Lower bounds from smaller clusters, for charges (+1, −1, −2, +2, −1) of masses (3, 2, 1.5, 1, 1) in a plane

Five point charges move in a continuous plane, with H = Σ pᵢ²/2mᵢ + Σᵢ<ⱼ qᵢqⱼ/rᵢⱼ and ħ = 1. Particles 1 to 5 have charges +1, −1, −2, +2, −1 and masses 3, 2, 1.5, 1, 1. E is the bottom of the spectrum, at zero total momentum. Labels such as 12 name groups of particles. Bound E by splitting H.

Bounds are rounded outwards (lower ones down, upper ones up), with each ν in the sums over pairs rounded down. Gaps, and percentages of them, come from the printed numbers.

If H is split into pieces, E is at least the sum of their ground energies. An attraction −g/r with kinetic energy νk²/2, where the momentum k is conjugate to the separation, has the ground energy −2g²/ν. An isolated pair has ν = 1/mᵢ + 1/mⱼ:
attracting pairs | g | ν | energy alone
12 | 1 | 5/6 | −2.4
13 | 2 | 1 | −8
15 | 1 | 4/3 | −1.5
24 | 2 | 1.5 | −16/3
34 | 4 | 5/3 | −19.2
45 | 2 | 2 | −4

Drop the repulsions (14, 23, 25, 35) and divide each particle's kinetic energy equally among its attractions. Rounded down, the pairs get ν₁₂ = 0.3611; ν₁₃ = 4/9; ν₁₅ = 11/18; ν₂₄ = 7/12; ν₃₄ = 2/3; ν₄₅ = 5/6, so E ≥ −2[1/0.3611 + 4/(4/9) + 1/(11/18) + 4/(7/12) + 16/(2/3) + 4/(5/6)] ≥ −98.126. Better, particle 1 gives 0.31 to 12 and 0.69 to 13; 2 gives 0.35 to 12 and 0.65 to 24; 3 gives 0.49 to 13 and 0.51 to 34; 4 gives 0.23 to 24 and 0.77 to 34; 5 gives 0.33 to 15 and 0.67 to 45. Then ν₁₂ = 0.2783; ν₁₃ = 0.5566; ν₁₅ = 0.33; ν₂₄ = 0.555; ν₃₄ = 1.11; ν₄₅ = 0.67, and E ≥ −2[1/0.2783 + 4/0.5566 + 1/0.33 + 4/0.555 + 16/1.11 + 4/0.67] ≥ −82.804.

At zero total momentum p₁ can be eliminated, and any combination Σcₙpₙ with cⱼ − cᵢ = 1 (and c₁ = 0) is conjugate to the separation of i and j. A semidefinite program picks
k₁₂ = p₂ + 0.325p₃ + 0.427p₄ + 0.337p₅, ν₁₂ = 0.417
k₁₃ = 0.429p₂ + p₃ + 0.658p₄ + 0.434p₅, ν₁₃ = 0.726
k₁₅ = 0.194p₂ + 0.19p₃ + 0.248p₄ + p₅, ν₁₅ = 0.549
k₂₄ = −0.511p₂ + 0.155p₃ + 0.489p₄ + 0.084p₅, ν₂₄ = 0.883
k₃₄ = 0.138p₂ − 0.353p₃ + 0.647p₄ + 0.139p₅, ν₃₄ = 1.43
k₄₅ = −0.049p₂ − 0.092p₃ − 0.294p₄ + 0.706p₅, ν₄₅ = 1.134
To three decimals, Σνk² is 0.832p₂² + 0.999p₃² + 1.332p₄² + 1.332p₅² + 0.665p₂·p₃ + 0.666p₂·p₄ + 0.665p₂·p₅ + 0.665p₃·p₄ + 0.665p₃·p₅ + 0.666p₄·p₅, and twice the kinetic energy is 0.833p₂² + p₃² + 1.333p₄² + 1.333p₅² + 0.667p₂·p₃ + 0.667p₂·p₄ + 0.667p₂·p₅ + 0.667p₃·p₄ + 0.667p₃·p₅ + 0.667p₄·p₅. Unrounded, the latter minus the former is positive semidefinite. So E ≥ −2[1/0.417 + 4/0.726 + 1/0.549 + 4/0.883 + 16/1.43 + 4/1.134] ≥ −57.951.

A triple can also keep part of a repulsion. Each takes a positive part of the kinetic form, which fixes its three ν (rounded here, with their shares of the isolated values; the rest of each is spent in triples that lack that pair). Its energy is at least inf (hφ)/φ for its Hamiltonian h and any φ > 0 (Barta). Here log φ is a polynomial of 255 terms in compactified distances, and Bernstein expansions verify the infimum. With optimized shares:
123: potential −0.32/r₁₂ − 0.16/r₁₃ + 0.22/r₂₃, with ν₁₂ = 0.19866 (24%), ν₁₃ = 0.07841 (7.8%), ν₂₃ = 0.05161 (4.4%). Its pair 12 alone would have −1.031, and the triple is above −1.0565.
125: potential −0.68/r₁₂ − 0.98/r₁₅ + 1/r₂₅, with ν₁₂ = 0.3768 (45%), ν₁₅ = 0.7243 (54%), ν₂₅ = 0.2744 (18%). Its pair 15 alone would have −2.652, and the triple is above −2.6983.
135: potential −0.02/r₁₃ − 0.02/r₁₅ + 0.02/r₃₅, with ν₁₃ = 0.01079 (1.1%), ν₁₅ = 0.01429 (1.1%), ν₃₅ = 0.00319 (0.19%). Its pair 13 alone would have −0.0741, and the triple is above −0.0809.
134: potential −1.82/r₁₃ − 1.68/r₃₄ + 2/r₁₄, with ν₁₃ = 0.8127 (81%), ν₃₄ = 0.6839 (41%), ν₁₄ = 0.2260 (17%). Its pair 34 alone would have −8.254, and the triple is above −9.0868.
234: potential −2/r₂₄ − 1.2/r₃₄ + 1.78/r₂₃, with ν₂₄ = 1.1507 (77%), ν₃₄ = 0.5048 (30%), ν₂₃ = 0.2899 (25%). Its pair 24 alone would have −6.952, and the triple is above −7.1240.
345: potential −1.12/r₃₄ − 2/r₄₅ + 1.98/r₃₅, with ν₃₄ = 0.4652 (28%), ν₄₅ = 1.4001 (70%), ν₃₅ = 0.4784 (29%). Its pair 45 alone would have −5.714, and the triple is above −5.8125.
No attraction goes to 124, 245 or 145. So E ≥ −1.0565 − 2.6983 − 0.0809 − 9.0868 − 7.1240 − 5.8125 ≥ −25.859.

From above, 300 correlated Gaussians give E ≤ −22.172, in ball arithmetic. Relative to that energy:
pieces | E ≥ | gap | seconds
pairs, equal shares | −98.126 | 343% | –
pairs, tuned shares | −82.804 | 273% | –
pairs, mixed momenta | −57.951 | 161% | 0.06
triples | −25.859 | 17% | 490
Thus −25.859 ≤ E ≤ −22.172, from the row for triples. Triples close 90% of the gap that pairs leave.

The rest is uncertified. The triples' own trial energies add up to −25.474, so up to about 10% of their gap comes from bounding them, and the rest from the splitting. With the repulsions dropped, the best triples would give about −55.7. In the Gaussian state the repulsion is 5.80 (14), 5.06 (23), 0.916 (25) and 2.04 (35), or 39% of the pairs' gap of 35.779. Each triple's mean in that state exceeds its bound. The last column is the loss, relative to |E|, of the best splitting without that triple and its copies.
triple | mean | excess, over all copies | loss without it
123 | −0.8476 | 0.2089 | under 0.5%
125 | −1.9340 | 0.7643 | 3.8%
135 | −0.0530 | 0.0279 | under 0.5%
134 | −8.1239 | 0.9629 | 27%
234 | −6.0638 | 1.0602 | 24%
345 | −5.1506 | 0.6619 | 18%

The relaxations' optimal ⟨1/r⟩, beside the Gaussian state's:
pairs | coupling | pairs' optimum | triples' optimum | Gaussians
12 | −1 | 9.59 | 5.2 | 4.27
13 | −2 | 11.0 | 5.9 | 4.16
14 | +2 | dropped | 2.7 | 2.90
15 | −1 | 7.29 | 3.3 | 1.21
23 | +2 | dropped | 2.4 | 2.53
24 | −2 | 9.06 | 4.7 | 3.11
25 | +1 | dropped | 1.5 | 0.916
34 | −4 | 11.2 | 7.5 | 8.97
35 | +2 | dropped | 1.6 | 1.02
45 | −2 | 7.05 | 3.1 | 1.12